Weighted cluster bounds for the Emery model on the CuO₂ plane

Spin-½ holes move on an infinite two-dimensional lattice with sites A, B and C in each cell. A is copper, and the rest oxygen. Each cell's bonds, with the far end's cell offset in brackets, are A–B, A–C, B–A(1,0), C–A(0,1). Coordination numbers are 4 for A, and 2 for B and C.

  H = −Σ_bonds t T_ij + Σ_sites [U d_i + ε n_i],

with T_ij = Σ_σ (c†_iσ c_jσ + h.c.), n_i = n_i↑ + n_i↓ and d_i = n_i↑ n_i↓. Here t = 1; U = 6, ε = 0 on A; U = 0, ε = 3 on B and C. There are n = 1/3 holes per site, or 1 per cell, and e is the ground-state energy per site. How well do clusters of 2 to 8 sites, and stars, bound e from below?

Bounds are rounded outwards (lower ones down, upper ones up), and levels are rounded down unless marked “about”. Unless stated otherwise, gaps and percentages come from the printed numbers.

Single bonds. Sharing each site's terms equally among its bonds writes H − μ Σ n_i, with μ = −1.7, as a sum of two-site operators h.
  4 per cell (1 = A, 2 = B): h = −T_12 + 1.5 d_1 + 0.425 n_1 + 2.35 n_2. Its covalent and two ionic singlets form [[2.775, −√2, −√2], [−√2, 2.35, 0], [−√2, 0, 4.7]]. With N = 0 to 4 holes the lowest levels are 0, −0.0005, 0.8852, 3.8901 and 7.05.
A cell has ⟨Σ n_i⟩ = 1, so e ≥ [4 × (−0.0005) − 1.7]/3 ≥ −0.5674.

Stars. Give each site its own terms, with μ = 0.5, and half of each of its bonds. Its neighbours then enter through a single orbital 2, with hopping ½√(Σt²).
  A: Σt² = 4 × 1², so h = −T_12 + 6 d_1 − 0.5 n_1, with lowest levels 0, −0.25 − 0.25√17 ≥ −1.2808, 1.75 − 0.25√209 ≥ −1.8643, 2.25 − 0.25√137 ≥ −0.6762 and 5 for N = 0 to 4.
  B and C: Σt² = 2 × 1², so h = −√0.5 T_12 + 2.5 n_1, with lowest levels 0, 1.25 − 0.25√33 ≥ −0.1862, 2.5 − 0.5√33 ≥ −0.3723, 3.75 − 0.25√33 ≥ 2.3138 and 5 for N = 0 to 4.
So e ≥ [−1.8643 + 2 × (−0.3723) + 0.5]/3 ≥ −0.7030.

Upper bounds come from trial states. Uncorrelated sites, filled at random so as to minimize just the on-site terms, have energy 0. A Hartree–Fock state in a doubled cell (local spins up to 0.38, hardly any net spin) gives e ≤ −0.3467. Separate strips holding 15/16 of the bonds, in matrix-product states of bond dimension 50, give e ≤ −0.3263. A gap is the distance from a lower bound to −0.3467, relative to the energy 0.3467 gained over the uncorrelated sites.

Anderson's clusters. Averaging a ground state over the lattice's symmetries keeps its energy and gives equivalent terms equal means. The equivalent sites are B ~ C. So if a cluster operator h has the same total coefficient, for each type of term, as one cell of H − μ Σ n_i, then 3e − μ = ⟨h⟩, which is at least the lowest level λ of h over all sectors of particle number and Sᶻ. Each bound has its own best μ, and a cluster's means refer to a mixture of the lowest states of h with the right density. The table gives the lower bound on e when each total is shared equally, and when the shares are optimized. Sites are named by position, so B10 is site B of cell (1,0).
row | sites | shape | bonds | largest sector | equal weights | optimized | gap | seconds
(a) | A00 B00 C00 | path | 2 | 9 | −0.5672 | −0.5672 | 64% | <0.1
(b) | A00 B00 A10 | path | 2 | 9 | −0.4616 | −0.4616 | 33% | <0.1
(c) | B01 C10 A11 B11 | star | 3 | 36 | −0.5008 | −0.5008 | 44% | <0.1
(d) | A00 B00 C00 A01 | path | 3 | 36 | −0.5150 | −0.4582 | 32% | <0.1
(e) | B01 C10 A11 B11 C11 | star | 4 | 100 | −0.4633 | −0.4633 | 34% | <0.1
(f) | A01 B01 C10 A11 B11 C11 | tree | 5 | 400 | −0.5268 | −0.4517 | 30% | 0.4
(g) | B00 B01 A10 B10 C10 A11 B11 | tree | 6 | 1225 | −0.4924 | −0.4409 | 27% | 0.8
(h) | A01 B01 A10 C10 A11 B11 C11 | tree | 6 | 1225 | −0.4840 | −0.4114 | 19% | 0.9
(i) | A00 B00 C00 A01 B01 A10 C10 A11 | 8-ring | 8 | 4900 | −0.3949 | −0.3949 | 14% | 2
(j) | A01 B01 A10 C10 A11 B11 C11 A12 | tree | 7 | 4900 | −0.4415 | −0.3907 | 13% | 10
With equal weights (c), (d), (e), (f), (g) and (h) each lose to some smaller cluster. At equal size, optimized (j) beats (i) despite having fewer bonds.

Number the sites as listed, from 1. Row (d) has bonds 12 13 34. Its optimized weights, at μ = −0.88, round to
  h = −0.24 T_12 − 1.92 T_13 − 1.84 T_34 + 3.34 d_1 + 2.66 d_4 + 0.42 n_2 + 7.34 n_3 + 0.44 n_1 + 0.44 n_4.
With 0, 1, 2, … holes the lowest levels are about 0.00, −0.496, −0.494, −0.06, 0.42, 2.67, 5.94, 14.58, 23.28. The proved minimum gives e ≥ [−0.4964 − 0.88]/3 = −0.4588. A separate certificate, not shown, has less rounded coefficients, and its own minimum over all particle numbers gives −0.4582.

Row (f) has bonds 12 24 34 45 46. Its optimized weights, at μ = −0.32, round to
  h = −0.57 T_12 − 1.29 T_24 − 2.14(T_34 + T_45 + T_46)/3 − 0.27 d_1 + 6.27 d_4 + 3.38 n_2 + 3.26(n_3 + n_5 + n_6)/3 + 0.23 n_1 + 0.09 n_4.
The levels are about 0.00, −1.031, −1.035, −1.038, −0.77, 0.32, 1.40, 2.49, 3.58, 5.66, 8.31, 12.85, 19.92. The proved minimum gives e ≥ [−1.0385 − 0.32]/3 ≥ −0.4529. A separate certificate with less rounded coefficients gives −0.4517.

Row (h) has bonds 12 25 34 45 56 57. In its certificate, at μ = −0.27, h is the sum over rows of the coefficient times the average of the operators.
operators | equal share | mean at equal shares (uncertified) | optimized coefficient, rounded
T_ij, total −4:
  T_12, T_34 | 1/3 | 0.68 | −1.52
  T_25, T_45 | 1/3 | 0.73 | −2.04
  T_56, T_57 | 1/3 | 0.49 | −0.44
d_i on A, total 6:
  d_1, d_3 | 2/3 | 0.004 | 1.51
  d_5 | 1/3 | 0.07 | 4.49
n_i on B and C, total 6.54:
  n_2, n_4 | 1/2 | 0.23 | 6.2
  n_6, n_7 | 1/2 | 0.08 | 0.34
n_i on A, total 0.27:
  n_1, n_3 | 2/3 | 0.63 | 0.25
  n_5 | 1/3 | 0.81 | 0.02
The levels are about 0.00, −0.74, −0.963, −0.964, −0.84, −0.67, −0.50, −0.24, 0.29, 1.16, 3.11, 6.45, 9.78, 14.16, 19.62. The proved minimum gives e ≥ [−0.9645 − 0.27]/3 = −0.4115. A separate certificate with less rounded coefficients gives −0.4114. Equal weights let ⟨T_25⟩ exceed ⟨T_56⟩ by 0.24, and the optimum brings both to about 0.54.

Reweighting (h) gains 0.0726, or 53% of its gap at equal weights. By the unrounded bounds of separate runs, reweighting only n_i gives 51% of that gain, only d_i gives 25% and only T_ij gives 18%. Reweighting all but n_i gives 67%, all but d_i gives 87% and all but T_ij gives 79%.

The gap 0.0647 of (h) splits among the terms of H by the difference of their uncertified means:
term | coefficient per site | mean in the bound | in the best trial state | part of the gap
T_ij | −4/3 | 0.544 | 0.431 | 0.151
d_i on A | 2 | 0.016 | 0.006 | −0.020
n_i on B and C | 2 | 0.141 | 0.108 | −0.066

Result: −0.3907 ≤ e ≤ −0.3467, a gap of 13%. The lower bound comes from row (j), by a separate certificate that is not shown.